Magnetization steps of spins 1/2 on a sawtooth ring of 9 triangles

All 18 sites have spin s = 1/2. H = Σ J Sᵢ·Sⱼ over 27 bonds:
J = 1 on the path 1–2–…–18, 1–3, 1–17, 1–18, 3–5, 5–7, 7–9, 9–11, 11–13, 13–15, 15–17
Bound the lowest energy E(S) of each total spin. With M the total Sᶻ, which M are provably the ground state's in H − hM?

Bounds on E(S) are rounded outwards (lower ones down, upper ones up), and the largest ε is rounded up. Gaps, steps and percentages come from the printed numbers.

The polarized state has E(9) = 27×0.25 = 6.75. A magnon Σ uᵢS⁻ᵢ lowers this by ε if εuᵢ = Σⱼ J sⱼ(uᵢ − uⱼ). Here Σⱼ J sⱼ is 2 on {1,3,5,7,9,11,13,15,17} and 1 on {2,4,6,8,10,12,14,16,18}, which leads to ε(ε − 2)(ε² − (7/2)ε + 9/4)²(ε⁶ − 9ε⁵ + (123/4)ε⁴ − (397/8)ε³ + (153/4)ε² − (405/32)ε + 81/64)² = 0. The largest ε is just under 2.9552 (2-fold). Magnons are bosons whose hard cores and SᶻSᶻ repulsion (J > 0) only raise the energy, so E(9 − k) ≥ 6.75 − 2.9552k, and ε is the saturation field.

For S = 5, split H − 3M into solvable pieces and their symmetry images, whose minima add up to a lower bound. S(A) sums the spins on the sites A. M′ is a piece's own M:
  0.5 S(1,2,3)² − 1.5M′ is least at spin 1/2: 0.5×0.75 − 1.5×(1/2) = −0.375 [9 images]
The pieces' fields total 2×1.5 = 3 on 1, 3, 5, 7, 9, 11, 13, 15, 17; 1.5 on 2, 4, 6, 8, 10, 12, 14, 16, 18. The field missing on single spins costs at most 9×1.5×(1/2) = 6.75. Subtract the squares' s(s+1) terms, 10.125. The sum is −9×0.375 − 6.75 − 10.125 = −20.25, so at M = S, E(S) ≥ −20.25 + 3S.

A moment bound minimizes ⟨H⟩ requiring only ⟨O†O⟩ ≥ 0 for spin polynomials O of a given degree (at degree 3, scalars and vectors on connected sites), and that S² acts as S(S+1) in the moments used. From degree 2 it also uses two facts about a sector's lowest state: ⟨[H, Sᵢ·Sⱼ×Sₖ]⟩ = 0, and ⟨[O, [H, O]]⟩ ≥ 0 for O = Σ c Sᵢ·Sⱼ. At S = 5 the sizes are 13 (<0.1 s), 569 (2 s) and 1150 (3 s) moments. Certified bounds on E(S), with the pieces retuned for each S:
S | multiplets | magnons ≥ | pieces ≥ | degree 1 ≥ | degree 2 ≥ | degree 3 ≥ | trial ≤
8 | 17 | 3.794 | 3.750 | −5.228 | 3.751 | 3.794 | 3.795
7 | 135 | 0.839 | 0.750 | −7.071 | 0.775 | 0.886 | 0.950
6 | 663 | −2.116 | −2.250 | −8.481 | −1.910 | −1.724 | −1.625
5 | 2244 | −5.071 | −5.250 | −9.458 | −3.977 | −3.857 | −3.739
4 | 5508 | −8.026 | −6.750 | −10.002 | −5.381 | −5.183 | −5.046
3 | 9996 | −10.982 | −6.750 | −10.126 | −6.179 | −5.881 | −5.729
2 | 13,260 | −13.937 | −6.750 | −10.126 | −6.580 | −6.330 | −6.182
1 | 11,934 | −16.892 | −6.750 | −10.126 | −6.718 | −6.615 | −6.509
0 | 4862 | −19.847 | −6.750 | −10.126 | −6.751 | −6.751 | −6.749

Relative to the spectrum's width, about 6.75 + 6.749 = 13.499, the worst gaps to the trial energies are 97.0% for magnons (at S = 0), 13% for pieces (at S = 4), 67% for degree 1 (at S = 8), 3.3% for degree 2 (at S = 3) and 1.1% for degree 3 (at S = 3).

M = S is lowest wherever its trial energy − hS is below the lower bound − hS′ of every other spin S′. That proves these steps below saturation:
  M = 0 between h = 0 and −6.615 + 6.749 = 0.134
  M = 4 between h = −5.046 + 5.881 = 0.835 and −3.857 + 5.046 = 1.189
  M = 5 between h = −3.739 + 5.183 = 1.444 and −1.724 + 3.739 = 2.015
  M = 6 between h = −1.625 + 3.857 = 2.232 and 0.886 + 1.625 = 2.511
  M = 7 between h = 0.95 + 1.724 = 2.674 and 3.794 − 0.95 = 2.844
  M = 8 between h = 3.795 − 0.886 = 2.909 and 6.75 − 3.795 = 2.955
The widest of these, at 5/9 of the full M, spans 19% of the saturation field. The table leaves M = 1, 2 and 3 undecided.